A parabolic quantum dot with Dresselhaus coupling in a magnetic field

An electron in the continuum plane has H = ½π² + 2r² + (1/3)(σ_xπ_x − σ_yπ_y) + σ_z, with π = p + 1.5(−y, x) for a field B = 3, Pauli matrices σ and ħ = m = e = 1. Enclose E, the lowest level with J = L_z − σ_z/2 = 3/2.

Bounds, including intermediate ones, are rounded outwards (lower ones down, upper ones up). Relative gaps and percentages come from the printed numbers.

The Fock–Darwin frequencies are Ω = √(4 + 2.25) = 2.5 and Ω ± B/2 = 4 and 1. With n₊ and n₋ circular quanta, L_z = n₊ − n₋ and the energy is 2.5 + 4n₊ + n₋ + σ_z. The coupling raises n₊ while turning ↓ to ↑, with the squared element (1/3·4)²(n₊ + 1)/2.5 = (32/45)(n₊ + 1), and raises n₋ while turning ↑ to ↓, with (2/45)(n₋ + 1). The sector is a chain with energies aᵢ and bonds bᵢ from i to i + 1:
i | n₊, n₋, spin | aᵢ | bᵢ²
0 | 1, 0, ↓ | 5.5 | 64/45
1 | 2, 0, ↑ | 11.5 | 2/45
2 | 2, 1, ↓ | 10.5 | 32/15
3 | 3, 1, ↑ | 16.5 | 4/45
4 | 3, 2, ↓ | 15.5 | 128/45
5 | 4, 2, ↑ | 21.5 | 2/15

Read as a gauge field, the coupling costs 1/9, and the diamagnetic inequality gives H ≥ 2 − 1/9 − 1 = 8/9. Completing a square on each mode instead leaves 2.5 − 1 − 8/45 for ↓ and 2.5 + 1 − 2/45 for ↑, so H ≥ 119/90.

Cutting the chain gives upper bounds. For lower bounds, Cauchy–Schwarz trades each bond b of the tail for shifts −w and −b²/w of its two sites. If the tail then stays above ε, there are at most as many levels below ε as negative pivots dᵢ = aᵢ − ε − bᵢ²/dᵢ₊₁.

Keep 3 sites, with w alternating between 0.2 and 0.0089 from b₂ on. Site 3 becomes 16.5 − 0.0089 − (32/15)/0.2 ≥ 5.824433, and site 4 becomes 15.5 − 0.2 − (4/45)/0.0089 ≥ 5.312484. Every two sites these rise by 1.4 and 0.0062. At ε = 5.271340:
  d₂ = 5.22866 − 0.2 ≈ 5.02866
  d₁ = 6.22866 − (2/45)/5.02866 ≈ 6.2198218
  d₀ = 0.22866 − (64/45)/6.2198218 ≈ 0.00000036
With no negative pivots, E ≥ 5.271340. The plain cut at ε = 5.271353 has
  d₂ = 5.228647
  d₁ = 6.228647 − (2/45)/5.22865 ≈ 6.2201468
  d₀ = 0.228647 − (64/45)/6.2201468 ≈ −0.00000069
With one negative pivot, E ≤ 5.271353.

Keep 4 sites, with w alternating between 0.0089 and 0.18 from b₃ on. Site 4 becomes 15.5 − 0.18 − (4/45)/0.0089 ≥ 5.3324843945, and site 5 becomes 21.5 − 0.0089 − (128/45)/0.18 ≥ 5.6886308641. Every two sites these rise by 0.0062 and 1.0. At ε = 5.2713409580:
  d₃ = 11.228659042 − 0.0089 ≈ 11.21976
  d₂ = 5.228659042 − (32/15)/11.21976 ≈ 5.0385183
  d₁ = 6.228659042 − (2/45)/5.0385183 ≈ 6.2198381066
  d₀ = 0.228659042 − (64/45)/6.2198381066 ≈ 0.00000000010
With no negative pivots, E ≥ 5.2713409580. The plain cut at ε = 5.2713409675 has
  d₃ = 11.2286590325
  d₂ = 5.2286590325 − (32/15)/11.2286590325 ≈ 5.0386689965
  d₁ = 6.2286590325 − (2/45)/5.0386689965 ≈ 6.21983836091
  d₀ = 0.2286590325 − (64/45)/6.21983836091 ≈ −0.000000000050
With one negative pivot, E ≤ 5.2713409675.

In exact arithmetic, with gaps relative to the oscillator energy 2.5:
sites | first w | lower | upper | relative gap | seconds
1 | 0.23 | 5.26 | 5.51 | 0.10 | 0.04
2 | 0.0089 | 5.27133 | 5.27166 | 1.3e-4 | 0.04
3 | 0.2 | 5.271340 | 5.271353 | 5.2e-6 | 0.04
4 | 0.0089 | 5.2713409580 | 5.2713409675 | 3.8e-9 | 0.04

The eigenstate's weights on sites 0 to 3 are about 0.9645, 0.0354, 6.2e-5 and 1.1e-6 (uncertified). They give ⟨σ_z⟩ ≈ −0.929. Second-order perturbation theory from site 0 gives 5.5 − (64/45)/6 ≈ 5.26296, which is below the best lower bound by 0.34% of 2.5.

The lowest level at six values of J:
J | without the coupling | lower | upper
3/2 | 5.5 | 5.27134 | 5.27135
1/2 | 1.5 | 1.38356 | 1.38357
−1/2 | 2.5 | 2.34562 | 2.34563
−3/2 | 3.5 | 3.30993 | 3.30994
−5/2 | 4.5 | 4.27615 | 4.27616
−7/2 | 5.5 | 5.24399 | 5.24400
Of these, J = 1/2 is the lowest. Any other J has n₊ ≥ 2 or n₋ ≥ 4, so its quanta carry at least 4. Completing squares with a share 0.2 of that energy absorbs the coupling, and leaves at least 2.5 + 0.8·4 + min(−1 − (8/45)/0.2, 1 − (2/45)/0.2) ≥ 3.811, so J = 1/2 is the ground state.